Casimir inequalities for a spin-½ Heisenberg strip with five sites, one triangle and one pendant spin per cell

Each cell n ∈ ℤ has spins aₙ, bₙ, cₙ, dₙ and fₙ of length ½ (ħ = 1), and

H = Σₙ [aₙ·bₙ + aₙ·cₙ + aₙ·dₙ + dₙ·aₙ₊₁ + bₙ·cₙ + dₙ·fₙ].

Bound the ground-state energy per cell, e, in exact rationals by adding angular momenta.

Bounds and percentage ranges are rounded outwards (lower ends down, upper ends up), but a fraction's decimal after ≈ is rounded to the nearest. The gap and percentages come from the printed bounds.

Averaged over n, let x = ⟨aₙ·bₙ + aₙ·cₙ⟩/2, y = ⟨aₙ·dₙ + dₙ·aₙ₊₁⟩/2, z = ⟨bₙ·cₙ⟩ and u = ⟨dₙ·fₙ⟩, so that e = 2x + 2y + z + u. A block here is two groups of spins, with one coupling inside each and one between them. The pairs in a group of total length A add up to [A(A + 1) − Σs(s + 1)]/2, and groups of lengths A ≥ B have a scalar product in [−B(A + 1), AB]. A block's lowest level, averaged over its images under the lattice's symmetries, is a linear inequality on the means, and a linear program combines these.

Single bonds give x ≥ −3/4, y ≥ −3/4, z ≥ −3/4 and u ≥ −3/4, so e ≥ −3/2 − 3/2 − 3/4 − 3/4 = −9/2 = −4.5.

Blocks of three spins:
- (a₁ + b₁ + c₁)² ≥ 3/4 (spin ½ or more) puts its three pairs' sum at or above (3/4 − 3×3/4)/2, so 2x + z ≥ −3/4 (the last optimum had −9/4).
- d₁·(a₁ + a₂) ≥ −½×(1 + 1), so y ≥ −1/2 (was −3/4).
- d₁·(f₁ + a₂) ≥ −½×(1 + 1), so y + u ≥ −1 (was −3/2).
Then e = (2x + z) + y + (y + u) ≥ −3/4 − 1/2 − 1 = −9/4 = −2.25. An optimal point is x = 0, y = −1/2, z = −3/4, u = −1/2.

Blocks of four spins:
- d₁·(a₁ + f₁ + a₂) ≥ −½×(3/2 + 1), so 2y + u ≥ −5/4 (was −3/2).
Then e = (2x + z) + (2y + u) ≥ −3/4 − 5/4 = −2. An optimal point is x = 0, y = −1/4, z = −3/4, u = −3/4. Such blocks of five or six gain nothing in x, y, z and u alone.

All two-group blocks of up to six among seven consecutive spins (ordered a₁, b₁, c₁, d₁, f₁, a₂, …), with 16 unknowns, stay at −2.

From above, take products of blocks in which two groups at full length are coupled to their least total spin. The projection theorem gives the moments, and a bond between blocks has their product. Periods of 1 and 2 cells were searched.
- Single spins, repeated every cell: point a₁, c₁, f₁ up and b₁, d₁ down. Then x = (−1/4 + 1/4)/2 = 0, y = −1/4, z = −1/4 and u = −1/4, so e ≤ −1.
- Pairs, repeated every cell: couple b₁ with c₁ to a singlet, so that ⟨b₁·c₁⟩ = −3/4; point a₁, f₁ up and d₁ down. Then x = 0, y = −1/4, z = −3/4 and u = −1/4, so e ≤ −3/2 = −1.5.
- Up to five spins, repeated every cell: couple b₁ with c₁ to a singlet, so that ⟨b₁·c₁⟩ = −3/4; couple f₁ + a₂ (spin 1) with d₁ to total spin ½, pointing up, so that, for example, ⟨d₁·f₁⟩ = −1/2, ⟨fᶻ₁⟩ = 1/3 and ⟨dᶻ₁⟩ = −1/6. Then x = 0, y = (−1/2 − 1/18)/2 = −5/18, z = −3/4 and u = −1/2, so e ≤ −65/36 ≈ −1.8056.

Numerically, locally translation-invariant density matrices on 11 spins certify e ≥ −1.9590 (0.8 s for the best cluster tried), and a matrix-product state of bond dimension 32 certifies e ≤ −1.9494 (0.7 s). The gap between the rational bounds −2 and −65/36 is 0.194, about 10% of |e| ≈ 1.9494. By the numerical bounds, the rational lower bound's own error is 21 to 27% of that gap.

The matrix-product state has x = 0.000, y = −0.360, z = −0.750 and u = −0.479 (uncertified). Its excess over −2 is the sum of each inequality's slack times its multiplier:

inequality | slack | multiplier | product
2x + z ≥ −3/4 | 0.000 | 1 | 0.000
2y + u ≥ −5/4 | 0.051 | 1 | 0.051

These products, from the rounded means, add up to 0.051.

With coupling J on the u bonds, e = 2x + 2y + z + Ju. The inequalities above give:

J | optimal x, y, z, u | e ≥
0 to 1 | 0, −1/2, −3/4, −1/4 | −7/4 − (1/4)J
1 to 4 | 0, −1/4, −3/4, −3/4 | −5/4 − (3/4)J